Covering a molecule with small reduced density matrices: the valence electrons of GaAs at 5.05 Å

GaAs, with its nuclei 5.05 Å apart along z. We keep 8 electrons in 8 localized RHF/def2-TZVP orbitals, and freeze the other 56. Filled in the mean field: 1 = s(As), 2 = s(Ga), 3 = px(As), 4 = py(As). Empty: 5 = px(Ga), 6 = py(Ga), 7 = pz(Ga), 8 = pz(As).

H = Σ h_pq E_pq + ½ Σ (pq|rs)(E_pq E_rs − δ_qr E_ps), where E_pq = a_p†a_q + b_p†b_q, and a and b annihilate up and down electrons. Our bounds are for this finite model, defined by these rounded integrals, with h_pq = h_qp, (pq|rs) = (qp|rs) = (rs|pq) and all others zero. Repulsion integrals under 2 were replaced by their mean field. All energies are in millihartree.
h11 = −2522, h22 = −1640, h33 = −1917, h44 = −1917, h55 = −1354, h66 = −1354, h77 = −1333, h88 = −2042, h12 = −3, h17 = 22, h18 = 36, h27 = −88, h28 = −1, h35 = 201, h46 = 201, h78 = 5
(11|11) = 440, (11|22) = 104, (11|33) = 353, (11|44) = 353, (11|55) = 127, (11|66) = 127, (11|77) = 111, (11|88) = 392, (22|22) = 383, (22|33) = 119, (22|44) = 119, (22|55) = 310, (22|66) = 310, (22|77) = 329, (22|88) = 107, (33|33) = 320, (33|44) = 286, (33|55) = 137, (33|66) = 131, (33|77) = 122, (33|88) = 313, (44|44) = 320, (44|55) = 131, (44|66) = 137, (44|77) = 122, (44|88) = 313, (55|55) = 285, (55|66) = 254, (55|77) = 267, (55|88) = 125, (66|66) = 285, (66|77) = 267, (66|88) = 125, (77|77) = 318, (77|88) = 114, (88|88) = 387
(13|13) = 72, (14|14) = 72, (15|15) = 7, (16|16) = 7, (18|18) = 84, (23|23) = 5, (24|24) = 5, (25|25) = 64, (26|26) = 64, (27|27) = 69, (34|34) = 17, (35|35) = 36, (36|36) = 3, (37|37) = 2, (38|38) = 20, (45|45) = 3, (46|46) = 36, (47|47) = 2, (48|48) = 20, (56|56) = 15, (57|57) = 17, (58|58) = 2, (67|67) = 17, (68|68) = 2
(11|17) = −7, (11|27) = 16, (11|28) = −2, (11|35) = −78, (11|46) = −78, (11|78) = 3, (22|17) = 2, (22|18) = −14, (22|27) = −2, (22|28) = 4, (22|35) = 58, (22|46) = 58, (22|78) = 3, (33|17) = −5, (33|18) = −2, (33|27) = 15, (33|35) = −63, (33|46) = −54, (44|17) = −5, (44|18) = −2, (44|27) = 15, (44|35) = −54, (44|46) = −63, (55|18) = −11, (55|27) = 2, (55|28) = 3, (55|35) = 45, (55|46) = 37, (55|78) = 2, (66|18) = −11, (66|27) = 2, (66|28) = 3, (66|35) = 37, (66|46) = 45, (66|78) = 2, (77|17) = 2, (77|18) = −16, (77|27) = 4, (77|28) = 3, (77|35) = 45, (77|46) = 45, (88|17) = −5, (88|18) = 2, (88|27) = 17, (88|28) = −2, (88|35) = −64, (88|46) = −64, (88|78) = 2
(13|15) = −23, (13|25) = 2, (14|16) = −23, (14|26) = 2, (17|35) = 2, (17|46) = 2, (18|27) = −4, (18|35) = −4, (18|46) = −4, (23|25) = 17, (24|26) = 17, (27|35) = −3, (27|46) = −3, (34|36) = −5, (34|45) = −5, (34|56) = 3, (35|46) = 30, (36|45) = 3, (36|56) = 4, (37|57) = 5, (38|58) = −6, (45|56) = 4, (47|67) = 5, (48|68) = −6

We want to raise a lower bound on the energy E of the lowest singlet by treating small clusters of orbitals exactly. Which clusters should they be, and how much does it matter that they agree where they overlap? The variational 2-RDM (two-electron reduced density matrix) lower bound, or bootstrap, is a semidefinite program. Its unknowns are the one- and two-body moments (expectation values), and it minimizes ⟨H⟩ under conditions that the true state meets. The moments that it finds, the minimizer, need not be those of any state. They can be taken real, and averaged over spin rotations and the changes of orbitals' signs that leave H unchanged. We start with the sum rules ⟨N⟩ = 8, ⟨E_pq N⟩ = 8⟨E_pq⟩ and ⟨S²⟩ = 0, and with ⟨O†O⟩ ≥ 0 for every O that removes two electrons (the P condition), adds two (Q) or moves one (G). At each step we try several further conditions, and keep the cheapest that gains at least half as much as the best.

For orbital 1, say, n1 = E11, q1 = n1 − 1, S1 is its spin, and z1 and s1 project on zero and single occupation. A configuration lists the number of electrons in each orbital. The upper bound comes from a truncated configuration-interaction (CI) trial state, here multireference CISD (up to two electrons moved from 22200011 or 22020011), at −9641.644. Its main configurations, with their weights rounded down, are 22200011 39.4%, 22020011 39.4%, 22101011 5.9%, 22010111 5.9%, 22200002 2.9%, 22020002 2.9%. We build several such states with the help of full CI, which is affordable here, and pick one with a small error. Full CI also guides the search, by showing how much is left to gain. Numbers are computed in floating point unless they are called proved. Proved bounds are rounded outwards. Unproved energies and gains can be off by 1 in their last digit, as we round them so that they add up. Working uses the printed numbers, an expectation value given without working uses the unrounded moments, and a 0 may be a small number rounded.

Step 1. P, Q and G give −9663.457, which leaves a gap of 21.813. We show a few of the moments, rounded, in units of 10⁻³. We mostly pick ones that differ a lot from the trial state's, or that a test below depends on.
moment | meaning | trial state | minimizer
q7 | excess electrons in pz(Ga) | −57 | −624
s7 | pz(Ga) singly occupied | 935 | 348
z2 | s(Ga) empty | 21 | 56
S2·S7 | spin correlation of s(Ga) and pz(Ga) | 0 | 20
S7·S8 | spin correlation of pz(Ga) and pz(As) | −701 | −258
E72² | a pair from s(Ga) to pz(Ga) | −11 | −223
E53E64 | electrons from px(As) to px(Ga) and from py(As) to py(Ga) | 0 | −205
Against the trial state, the minimizer changes the terms of H that move no electrons by +2.10. Among the others, it saves most on moving a pair from s(Ga) to pz(Ga) (−14.59), then two electrons from px(As) and py(As) to px(Ga) and py(Ga) (−12.00), then a pair from px(As) to pz(As) (−5.80).

Erdahl's T1 condition is ⟨O†O + OO†⟩ ≥ 0 for any sum O of products of three annihilators. The three-body terms cancel. T2 is like T1, but for products of a creator followed by two annihilators. The negative eigenvalues of the whole T1 matrix, over spin orbitals, add up to −1474 in those units, with most weight on products of the orbitals 348 (22%), 278 (11%), 257 (6%) and 267 (6%). Those of T2 add up to −5137, led by 2†28 (3%), 8†34 (2%), 3†38 (2%) and 4†48 (2%).

To find the numbered tests, we scan thousands of simple inequalities at the minimizer, and pick a few that it breaks, favouring short ones with a large estimated gain.

(1) W = S2·S8 − 2 S2·S7 vanishes unless s(Ga) has an unpaired electron. If only orbital 8 has one too, W ≥ −¾, and if only 7 has, W ≥ −½. If both have, W is −¼ in the quartet and ¼ ± ½√7 in the doublets. So, rounding down, W ≥ −(9/8) s2.
⟨(9/8) s2 + S2·S8 − 2 S2·S7⟩ = (9/8)(5) + (−26) − 2(20) ≈ −60, which is impossible. The trial state gives 0.2.

(2) An odd number of electrons in pz(Ga) leaves a net spin. With Y = q7 and T = 2 S2 − S7, Y + 2Tz is odd, so its square is at least 1, and averaging over rotations gives 3Y² + 4T² ≥ 3.
⟨Y²⟩ = ⟨1 − s7⟩ = 1000 − 348 = 652
⟨T²⟩ = ⟨3 s2 + ¾ s7 − 4 S2·S7⟩ = 3(5) + ¾(348) − 4(20) = 196
⟨3Y² + 4T² − 3⟩ = 3(652) + 4(196) − 3000 = −260, which is impossible. The trial state gives 4.5.

We can ask that a few orbitals have a positive reduced density matrix, with only the electron numbers and spins that the other orbitals can complete. Its higher moments are new unknowns, shared with any other condition on those orbitals.
A condition's cost is its number of Lagrange multipliers: one for an equation or inequality, and r(r + 1)/2 for each spin block with r rows, which makes 6304 for P, Q and G. Its least eigenvalue is that of its matrix at the current minimizer, in the moments' units, with a row for each distinct product of operators. Its gain is the rise in the bound when we add it and solve again. A density matrix has a row for each allowed state. Higher moments are chosen to make the least eigenvalue as large as possible, even where kept conditions share them.
We rank the small sets of orbitals by an estimate of their gain, and try the leading ones and a few others.
condition | cost | least eigenvalue | gain
density matrix of {2,7} | 15 | −9.3 | 0.745
density matrix of {1,4,8} | 105 | 0 | 0.004
density matrix of {2,5,7} | 105 | −2.3 | 1.538
density matrix of {2,6,7} | 105 | −2.3 | 1.538
density matrix of {2,7,8} | 105 | −2.5 | 1.568
We keep the density matrix of {2,7,8}, and the gap falls to 20.245.

T2′ extends T2 by letting each of its two squares add its own single annihilators, on any of the same orbitals, to O. Braces limit O to some orbitals. Doublet or quartet limits O to that spin. Occupation probabilities are only the diagonal of a density matrix: each pattern of up and down electrons on the orbitals gets a nonnegative probability. Three-positivity is ⟨O†O⟩ ≥ 0 for every O with terms of degree one and three, with the three-body moments as new unknowns.
How much of that density matrix was needed? Each of these follows from it, and is tried in its place.
condition | cost | least eigenvalue | gain | part of its gain
occupation probabilities of {2,7,8} | 36 | −1.6 | 0.918 | 59%
T1 on {2,7,8} | 37 | −26 | 0.263 | 17%
quartet T2 on {2,7,8} | 45 | −26 | 0.875 | 56%
density matrices of {2,7}, {2,8} and {7,8} | 45 | −9.3 | 1.017 | 65%
T2′ on {2,7,8} | 606 | −31 | 1.012 | 65%
T1 on {2,7,8} plus T2′ on {2,7,8} | 643 | – | 1.178 | 75%
three-positivity on {2,7,8} | 1094 | −17 | 1.553 | 99%

Step 2.
moment | meaning | trial state | minimizer
s7 | pz(Ga) singly occupied | 935 | 69
z2 | s(Ga) empty | 21 | 51
S2·S6 | spin correlation of s(Ga) and py(Ga) | 0 | 18
S7·S8 | spin correlation of pz(Ga) and pz(As) | −701 | −45
E53E64 | electrons from px(As) to px(Ga) and from py(As) to py(Ga) | 0 | −329

(3) The spin of s(Ga) can't pair fully with px(As) and py(As) at once. They have spin j ≤ 1, and its product with a spin ½ is at least −(j + 1)/2. So S2·(S3 + S4) ≥ −s2.
⟨s2 + S2·S3 + S2·S4⟩ = 5 + (−19) + (−19) = −33, which is impossible. The trial state gives 0.3.

(4) The spin of py(Ga) can couple to s(Ga) only while that holds one electron, and S2·S6 is −¾ in a singlet and ¼ in a triplet. So S2·S6 ≤ ¼ s2.
⟨¼ s2 − S2·S6⟩ = ¼(5) − 18 = −16.75, which is impossible. The trial state gives 0.1.

An independent density matrix keeps its higher moments to itself, which matters only if it has two or more orbitals in common with another.
condition | cost | least eigenvalue | gain if independent | gain
density matrix of {2,6} | 15 | −8.2 | – | 0.723
density matrix of {1,4,8} | 105 | −0.01 | – | 0.001
density matrix of {2,3,4} | 105 | −1.4 | – | 1.827
density matrix of {2,3,5} | 105 | −2.2 | – | 1.969
density matrix of {2,4,6} | 105 | −2.2 | – | 1.969
density matrix of {2,5,6} | 105 | −2.1 | – | 2.004
density matrix of {2,5,7} | 105 | −2.1 | 0.726 | 0.728
density matrix of {2,6,7} | 105 | −2.1 | 0.726 | 0.728
We keep the density matrix of {2,5,6}, and the gap falls to 18.241.

Step 3.
moment | meaning | trial state | minimizer
s7 | pz(Ga) singly occupied | 935 | 166
q3q8 | excess electrons in px(As) times excess electrons in pz(As) | −1 | −481
q4q8 | excess electrons in py(As) times excess electrons in pz(As) | −1 | −481
S7·S8 | spin correlation of pz(Ga) and pz(As) | −701 | −120
E72² | a pair from s(Ga) to pz(Ga) | −11 | −236

The negative eigenvalues of T1 add up to −1313, led by 348 (34%), 256 (4%), 368 (4%) and 458 (4%). Those of T2 add up to −5199, led by 3†34 (5%), 4†34 (5%), 3†48 (4%) and 4†38 (4%).

(5) An odd number of electrons in px(As), py(As) and pz(As) leaves a net spin. With Y = q3 + q4 + q8 and T = S3 + S4 − S8, Y + 2Tz is odd, so 3Y² + 4T² ≥ 3.
⟨Y²⟩ = ⟨3 − s3 − s4 − s8 + 2 q3q4 + 2 q3q8 + 2 q4q8⟩ = 3000 − 87 − 87 − 252 + 2(−118) + 2(−481) + 2(−481) = 414
⟨T²⟩ = ⟨¾ s3 + ¾ s4 + ¾ s8 + 2 S3·S4 − 2 S3·S8 − 2 S4·S8⟩ = ¾(87) + ¾(87) + ¾(252) + 2(2) − 2(49) − 2(49) = 127.5
⟨3Y² + 4T² − 3⟩ = 3(414) + 4(127.5) − 3000 = −1248, which is impossible. The trial state gives 794.

condition | cost | least eigenvalue | gain if independent | gain
density matrix of {1,7,8} | 105 | −0.03 | 0.019 | 0.020
density matrix of {2,3,5} | 105 | −2.2 | 1.278 | 1.278
density matrix of {2,4,6} | 105 | −2.2 | 1.278 | 1.278
density matrix of {3,4,8} | 105 | −5.3 | – | 0.182
We keep the density matrix of {2,3,5}, and the gap falls to 16.963.

Step 4.
moment | meaning | trial state | minimizer
q7 | excess electrons in pz(Ga) | −57 | −679
s7 | pz(Ga) singly occupied | 935 | 290
S7·S8 | spin correlation of pz(Ga) and pz(As) | −701 | −214
E72² | a pair from s(Ga) to pz(Ga) | −11 | −196
E53E64 | electrons from px(As) to px(Ga) and from py(As) to py(Ga) | 0 | −174
Against the trial state, the minimizer changes the terms of H that move no electrons by −0.78. Among the others, it saves most on moving a pair from s(Ga) to pz(Ga) (−12.75), then two electrons from px(As) and py(As) to px(Ga) and py(Ga) (−10.24), then a pair from py(As) to pz(As) (−6.84).

condition | cost | least eigenvalue | gain if independent | gain
density matrix of {2,4,5} | 105 | −0.12 | 0.016 | 0.019
density matrix of {2,4,6} | 105 | −2.1 | 1.634 | 1.634
density matrix of {2,4,8} | 105 | −0.60 | 0.027 | 0.027
density matrix of {3,4,6} | 105 | −2.1 | – | 0.040
density matrix of {3,4,8} | 105 | −3.5 | – | 0.073
We keep the density matrix of {2,4,6}, and the gap falls to 15.329.

In one more step we solve with 4 conditions, but the one that we would keep narrows the gap by under 1%. We stop without it.

These four additions cost 420. Leaving out each addition in turn would lose 3.666, 0.000, 1.634 and 1.634. So the density matrix of {2,5,6} could now be dropped. For comparison, P, Q and G would leave 14.911 with all of T1 at a cost of 15792, or 12.376 with all of T2′ at a cost of 164856.

For the conditions that we kept, the Lagrange multipliers write H as a constant plus terms with nonnegative expectation values (a sum-of-squares certificate, too long to print). Rounding them and the trial state, checking in exact arithmetic and rounding the result outwards proves −9656.973 ≤ E ≤ −9641.644.
Evaluating the certificate in the trial state shows where the remaining gap is, rounded so as to add up: 2.442 in P, 2.695 in Q, 9.035 in G, 0.481 in the density matrix of {2,7,8}, 0.338 in the density matrix of {2,3,5} and 0.338 in the density matrix of {2,4,6}. The other condition has under 0.001. Full CI gives −9644.136, so 2.492 of the gap is the trial state's own error.